The dipole moment μ_z of fulminic acid from density matrices under an energy cap

Fulminic acid, HCNO, is linear, in the order H–C–N–O along z. It has C–H = 1.07 Å, C–N = 1.17 Å and N–O = 1.20 Å. Ĥ is the Coulomb Hamiltonian of 8 electrons (14 more are frozen) in 9 orbitals: 1π⁴ 2π⁴ of Hartree–Fock (RHF) in cc-pVDZ, and the 5 virtual combinations closest to the STO-3G space. Its rounded integrals define a finite-basis problem, not the continuum one. Energies are in mEh, with totals counted from E(RHF) = −167.642 Eh. The Fock levels are 1π −675 (52% on N), 2π −401 (54% on O), 3π 266 (47% on C), 8σ 402 (40% on C), 9σ 670 (36% on O) and 10σ 1286 (44% on C). Percentages are uncertified weights of orbitals on atoms and, below, of vectors in excitations i → a of the RHF determinant (only the largest are listed).

ψ is the lowest of 1386 ¹A₁ states (in C₂v), and A is the dipole moment μ_z, Σqz over all charges q, about the centre of nuclear charge (in D). Operators are projected on these states. Enclose ⟨A⟩ in ψ by semidefinite programs over the 504 elements of the one- and two-electron density matrices, given the electron number N, the spin S and an upper bound U on the energy. Bounds are rounded outwards. Widths are taken from the printed bounds; other table entries, intermediate steps and diagnostics use unrounded values.

The one-electron matrix of A has the rounded eigenvalues −5.6 (×2), −3.35, 0.13 (×2), 3.26, 5.71 (×2), 9.9, and the frozen electrons add 3.68. Filling the unrounded ones from either end with 4 pairs gives A₋ = −25.2 ≤ A ≤ A₊ = 52.9. Shell by shell, RHF gives 3.683 (frozen electrons) − 4×1.199 (1π) − 4×0.749 (2π) ≈ −4.11. Every state has ⟨O†O⟩ ≥ 0 for O ~ aa (D), a†a† (Q) and a†a (G), and ⟨O†O + OO†⟩ ≥ 0 for aaa (T1) and a†aa (T2). For O ~ a†a that keep its spin and spatial symmetry, the eigenstate ψ also obeys 9 Brillouin equations ⟨[Ĥ, O]⟩ = 0 (B) and, being the lowest, stability, ⟨[O†, [Ĥ, O]]⟩ ≥ 0 (St). So ⟨A⟩ lies between the extremes of A over all density matrices that pass these tests and have ⟨Ĥ⟩ ≤ U; no gap is needed. With U = −96.36, from full CI, verified dual solutions give these intervals, whose widths are in units of 0.540, the distance from RHF's −4.110 to the uncertified true −3.570:
conditions | largest block | seconds | energy ≥ | ⟨A⟩ | width
D and occupations ≤ 2 | 18 | 0.19 | −3874 | [−22.2, 27.6] | 92
DQ | 18 | 0.22 | −971 | [−9.3, 17.0] | 49
DQG | 27 | 0.64 | −109 | [−5.2, −1.7] | 6.5
DQG + B | 27 | 0.78 | −109 | [−4.1, −2.7] | 2.6
DQG + T1 + T2 | 189 | 25 | −97.5 | [−4.1, −3.0] | 2.0
DQG + T1 + T2 + B | 189 | 18 | −97.5 | [−3.75, −3.38] | 0.69

B removes 60% of the DQG width. It cannot raise the energy bound, since the relaxed set is closed under orbital rotations. T1 and T2 take the distance from that bound to U from 12.64 to 1.14, for which a square-root law predicts a width of 3.5×√(1.14/12.64) ≈ 1.1; it is 1.1. Keeping occupations between 0 and 2, DQG + B gives [−4.2, −2.3] without D, [−4.1, −2.1] without Q and [−6.5, 16.5] without G.

On states of this N and S, with the squares O†O sorted by O's spin, the DQG certificates read, with rounded multipliers, A + 5.2 ⪰ 0.0677(U − Ĥ) + squares, whose mean in ψ includes 79% from singlet G, 7.3% from singlet Q and 5.4% from triplet G; and −1.7 − A ⪰ 0.0703(U − Ĥ) + squares, whose mean in ψ includes 74% from singlet G, 7.9% from triplet G and 7.7% from singlet Q. DQG's extreme one-electron density matrices (uncertified) differ most in:
element | of A | at the minimum | in ψ | at the maximum
2π–3π | 3.74 | −0.076 | 0.024 | 0.126
1π–3π | 0.31 | −0.013 | −0.023 | −0.037
2π (one orbital) | −0.75 | 1.942 | 1.945 | 1.919
3π (one orbital) | 2.19 | 0.076 | 0.075 | 0.098
The minimum has |⟨[Ĥ, O]⟩| = 200 for the rotation of 2π into 3π, and a violated doublet T2 condition, led by a†(2π) a(1π) a(3π). The maximum has |⟨[Ĥ, O]⟩| = 210 for the rotation of 2π into 3π, and a violated doublet T2 condition, led by a†(2π) a(1π) a(3π).

Looser caps give these intervals, beside the extremes over genuine states under the same cap:
cap U | all ¹A₁ states (uncertified) | DQG | DQG + B | DQG + B + St
none | – | [−25.2, 52.9] | [−21.2, 52.5] | [−9.8, 28.1]
0 (RHF) | [−8.2, 1.3] | [−8.3, 1.8] | [−5.2, −0.9] | [−5.2, −0.9]
−89.0 (CISD) | [−4.9, −2.2] | [−5.6, −1.2] | [−4.2, −2.5] | [−4.2, −2.5]
−96.36 (full CI) | [−3.607, −3.533] | [−5.2, −1.7] | [−4.1, −2.7] | [−4.1, −2.7]

Under the RHF and CISD caps, DQG + B gives a narrower interval than perfect knowledge of which density matrices belong to states would. With no cap, B and St leave 49% of DQG's interval, and B alone 94%. The RHF value, −4.1102, is first excluded by DQG + B, and DQG + T1 + T2 + B proves that correlation in this space raises ⟨A⟩ by 0.36 to 0.74 D. ⟨A⟩ is negative, as DQG is the first to prove, so that the O end is the negative one.